Density-matrix bounds for nitric oxide (NO) as its bond stretches, (11e, 8o)

The bond length is set to r = 1, 1.14, 1.4, 1.7, 1.9, 2.3 and 2.8 Å. At each point H is the Coulomb Hamiltonian of 11 electrons in the 8 natural orbitals of a ²B₂ CASSCF/def2-TZVP solution, with 2 inner orbitals (2 a₁) kept full. This finite model is defined by its integrals in double precision, and its lower bounds say nothing about the continuum.

Orbitals at 1.14 Å (C2v labels; main atomic weights):
1 (a₁): mainly s (σ); O 2s 78%, N 2s 18%
2 (a₁): σ on N; N 2s 66%, N 2p 15%
3 (b₂): π; O 2p 67%, N 2p 32%
4 (a₁): σ; O 2p 54%, N 2p 41%
5 (b₁): π; O 2p 63%, N 2p 36%
6 (b₂): π*; N 2p 68%, O 2p 31%
7 (b₁): π*; N 2p 62%, O 2p 35%
8 (a₁): σ*; N 2p 38%, O 2p 27%, N 2s 15%

E(r) is H's lowest doublet eigenvalue, in millihartree (mEh) from −129.293 hartree. The correlation energy will mean its depth below Φ, the high-spin determinant of these orbitals with most weight in that state. How do the lower bounds hold up along this path, and what do they prove about its shape?

Energy bounds are rounded outwards (lower ones down, upper ones up). The gaps and percentages that follow come from the printed numbers.

⟨H⟩ is linear in the one- and two-electron density matrices (the moments), so its minimum under conditions that every state obeys is a lower bound, here certified in interval arithmetic. The minimizing moments are called the optimum. With annihilators a, occupations n = a†a and their total N, ⟨B†B⟩ ≥ 0 for any linear combination B of monomials aa (D), a†a† (Q) or a†a (G). For aaa (T1) or a†aa (T2), the three-electron terms cancel in ⟨B†B + BB†⟩ ≥ 0. With S_z = S = 1/2, the sum rules are ⟨X(N↑ − 6)⟩ = ⟨X(N↓ − 5)⟩ = ⟨XS₊⟩ = 0 for X = 1 or a†a.

Full CI gives the trial state Ψ (²B₂), which is numerically exact, so the gaps below are the lower bounds' own slack.
r | natural occupations | weight of Φ | correlation energy | E ≤
1 Å | 2.00 1.99 1.99 1.99 1.96 1.01 0.05 0.02 | 0.96 | 94.7 | −55.149
1.14 Å | 2.00 1.99 1.98 1.98 1.93 1.02 0.08 0.03 | 0.94 | 123 | −122.170
1.4 Å | 2.00 1.99 1.96 1.94 1.85 1.04 0.16 0.06 | 0.87 | 183 | −63.256
1.7 Å | 2.00 1.99 1.96 1.84 1.60 1.04 0.40 0.16 | 0.69 | 257 | 32.29
1.9 Å | 2.00 2.00 1.99 1.68 1.34 1.01 0.66 0.32 | 0.48 | 321 | 65.70
2.3 Å | 2.00 2.00 2.00 1.33 1.10 1.00 0.90 0.67 | 0.24 | 463 | 82.373
2.8 Å | 2.00 2.00 2.00 1.13 1.03 1.00 0.97 0.87 | 0.16 | 581 | 84.109
At 1.9 Å, 2.3 Å and 2.8 Å, Φ is a poor reference. It may lie well above the Hartree–Fock determinant, which would make the relative gaps there look smaller.

Lower bounds, with each gap as a share of the correlation energy:
r | DQ | DQG | DQG+T1 | DQG+T1+T2
1 Å | −356 (318%) | −60.32 (5.5%) | −59.05 (4.1%) | −55.332 (0.19%)
1.14 Å | −561 (357%) | −129.71 (6.1%) | −128.10 (4.8%) | −122.611 (0.36%)
1.4 Å | −816 (411%) | −77.09 (7.6%) | −74.83 (6.3%) | −64.812 (0.85%)
1.7 Å | −1044 (419%) | 12.55 (7.7%) | 16.18 (6.3%) | 28.81 (1.4%)
1.9 Å | −1168 (384%) | 49.78 (5.0%) | 54.00 (3.6%) | 63.05 (0.83%)
2.3 Å | −1346 (309%) | 77.19 (1.1%) | 79.96 (0.52%) | 82.046 (0.071%)
2.8 Å | −1487 (270%) | 83.130 (0.17%) | 83.861 (0.043%) | 84.094 (0.0026%)
mean seconds | 0.5 | 0.8 | 1.4 | 10

Next is the DQG optimum, uncertified. An eigenvalue is the least value of a condition's mean square over B with coefficients of norm 1 (– if above −10⁻⁵). At 1.7 Å, 1.9 Å and 2.3 Å another doublet is so close that the optimum may resemble a mixture of states.
r | DQG gap | largest difference from Ψ's occupations | T1 eigenvalue | T2 eigenvalue | gap closed by T1
1 Å | 5.171 | 0.0064 | −0.0018 | −0.0035 | 25%
1.14 Å | 7.54 | 0.013 | −0.0028 | −0.0053 | 21%
1.4 Å | 13.834 | 0.039 | −0.0072 | −0.012 | 16%
1.7 Å | 19.74 | 0.089 | −0.022 | −0.034 | 18%
1.9 Å | 15.92 | 0.21 | −0.027 | −0.042 | 27%
2.3 Å | 5.183 | 0.066 | −0.037 | −0.065 | 53%
2.8 Å | 0.979 | 0.031 | −0.053 | −0.097 | 75%

At 1.14 Å, Ψ has the leading weights |22222100⟩ 0.939, |22220120⟩ 0.020, |22121210⟩ 0.015 (digits are occupations of that point's natural orbitals, in order). The DQG optimum violates T1, for example on orbitals 2 [σ on N], 5 [π] and 7 [π*]. Take B₁ = a₅↓a₂↓a₂↑ and B₂ = a₇↓a₇↑a₅↓ (braces are anticommutators).
rounded mean of | Ψ | DQG
{B₁†, B₁} = n₂↑n₂↓n₅↓ + (1−n₂↑)(1−n₂↓)(1−n₅↓) = 1 − n₂↑ − n₂↓ − n₅↓ + n₂↑n₂↓ + n₂↑n₅↓ + n₂↓n₅↓ | 0.9630 | 0.9608
{B₂†, B₂} = n₅↓n₇↑n₇↓ + (1−n₅↓)(1−n₇↑)(1−n₇↓) | 0.0039 | 0.0022
{B₁†, B₂} = [n₅↓ + (1−n₅↓)]a†₂↑a†₂↓a₇↓a₇↑ = a†₂↑a†₂↓a₇↓a₇↑ | −0.0513 | −0.0567
In the last column the cross term's size exceeds the Cauchy–Schwarz limit √(0.9608×0.0022) = 0.0460. For B = B₁ + 13B₂, ⟨B†B + BB†⟩ = 0.9608 + 169×0.0022 − 26×0.0567 = −0.1416, against 0.2883 in Ψ. Alone, this 2×2 block gives E ≥ −129.68, closing 0.4% of the gap.

That optimum also violates T2, for example on orbitals 4 [σ], 6 [π*] and 8 [σ*]. For B = a†₆↓a₈↑a₄↑, {B†, B} = n₄↑(1−n₆↓)n₈↑ + (1−n₄↑)n₆↓(1−n₈↑) = n₆↓ − n₄↑n₆↓ + n₄↑n₈↑ − n₆↓n₈↑ has the mean 0.0013 in Ψ, but −0.0013 in that optimum. Alone, this inequality gives E ≥ −129.69, closing 0.3% of the gap.

At 1.7 Å, where the DQG gap is largest in mEh, Ψ has the leading weights |22222100⟩ 0.690, |22220120⟩ 0.113, |22221110⟩ 0.060. The DQG optimum violates T1, for example on orbitals 3 [O 2pπ] and 6 [N 2pπ]. For B = a₆↓a₆↑a₃↓, {B†, B} = n₃↓n₆↑n₆↓ + (1−n₃↓)(1−n₆↑)(1−n₆↓) = 1 − n₃↓ − n₆↑ − n₆↓ + n₃↓n₆↑ + n₃↓n₆↓ + n₆↑n₆↓ has the mean 0.004 in Ψ, but −0.016 in that optimum. Alone, this inequality gives E ≥ 12.93, closing 1.9% of the gap.

That optimum also violates T2, for example on orbitals 5 [π], 6 [N 2pπ] and 7 [π*]. For B = a†₆↑a₇↓a₅↓, {B†, B} = n₅↓(1−n₆↑)n₇↓ + (1−n₅↓)n₆↑(1−n₇↓) = n₆↑ − n₅↓n₆↑ + n₅↓n₇↓ − n₆↑n₇↓ has the mean 0.010 in Ψ, but −0.018 in that optimum. Alone, this inequality gives E ≥ 12.79, closing 1.2% of the gap.

At 2.8 Å, Ψ has the leading weights |22222100⟩ 0.160, |22211111⟩ 0.160, |22220120⟩ 0.146. The DQG optimum violates T1, for example on orbitals 4 [σ], 5 [π], 7 [π*] and 8 [σ*]. Take B₁ = a₇↑a₄↓a₄↑ and B₂ = a₈↓a₅↑a₄↑.
rounded mean of | Ψ | DQG
{B₁†, B₁} = n₄↑n₄↓n₇↑ + (1−n₄↑)(1−n₄↓)(1−n₇↑) = 1 − n₄↑ − n₄↓ − n₇↑ + n₄↑n₄↓ + n₄↑n₇↑ + n₄↓n₇↑ | 0.349 | 0.466
{B₂†, B₂} = n₄↑n₅↑n₈↓ + (1−n₄↑)(1−n₅↑)(1−n₈↓) | 0.052 | 0.012
{B₁†, B₂} = [n₄↑ + (1−n₄↑)]a†₄↓a†₇↑a₈↓a₅↑ = a†₄↓a†₇↑a₈↓a₅↑ | 0.108 | 0.150
In the last column the cross term's size exceeds the Cauchy–Schwarz limit √(0.466×0.012) = 0.075. For B = B₁ − 3B₂, ⟨B†B + BB†⟩ = 0.466 + 9×0.012 − 6×0.150 = −0.326, against 0.169 in Ψ. Alone, this 2×2 block gives E ≥ 83.141, closing 1.1% of the gap.

One point's lower bound and another's upper bound enclose E(2.8 Å) − E(1.14 Å), which the trial energies put at 206.279.
conditions | at least | at most | width over that
DQG | 83.130 − (−122.170) = 205.3 | 84.109 − (−129.71) = 213.819 | 4.1%
DQG+T1 | 83.861 − (−122.170) = 206.031 | 84.109 − (−128.10) = 212.209 | 3.0%
DQG+T1+T2 | 84.094 − (−122.170) = 206.264 | 84.109 − (−122.611) = 206.72 | 0.22%
DQG proves that 1.14 Å is the lowest of these points in this orbital space, whereas DQ cannot rule out 1 Å, 1.4 Å, 1.7 Å, 1.9 Å, 2.3 Å or 2.8 Å.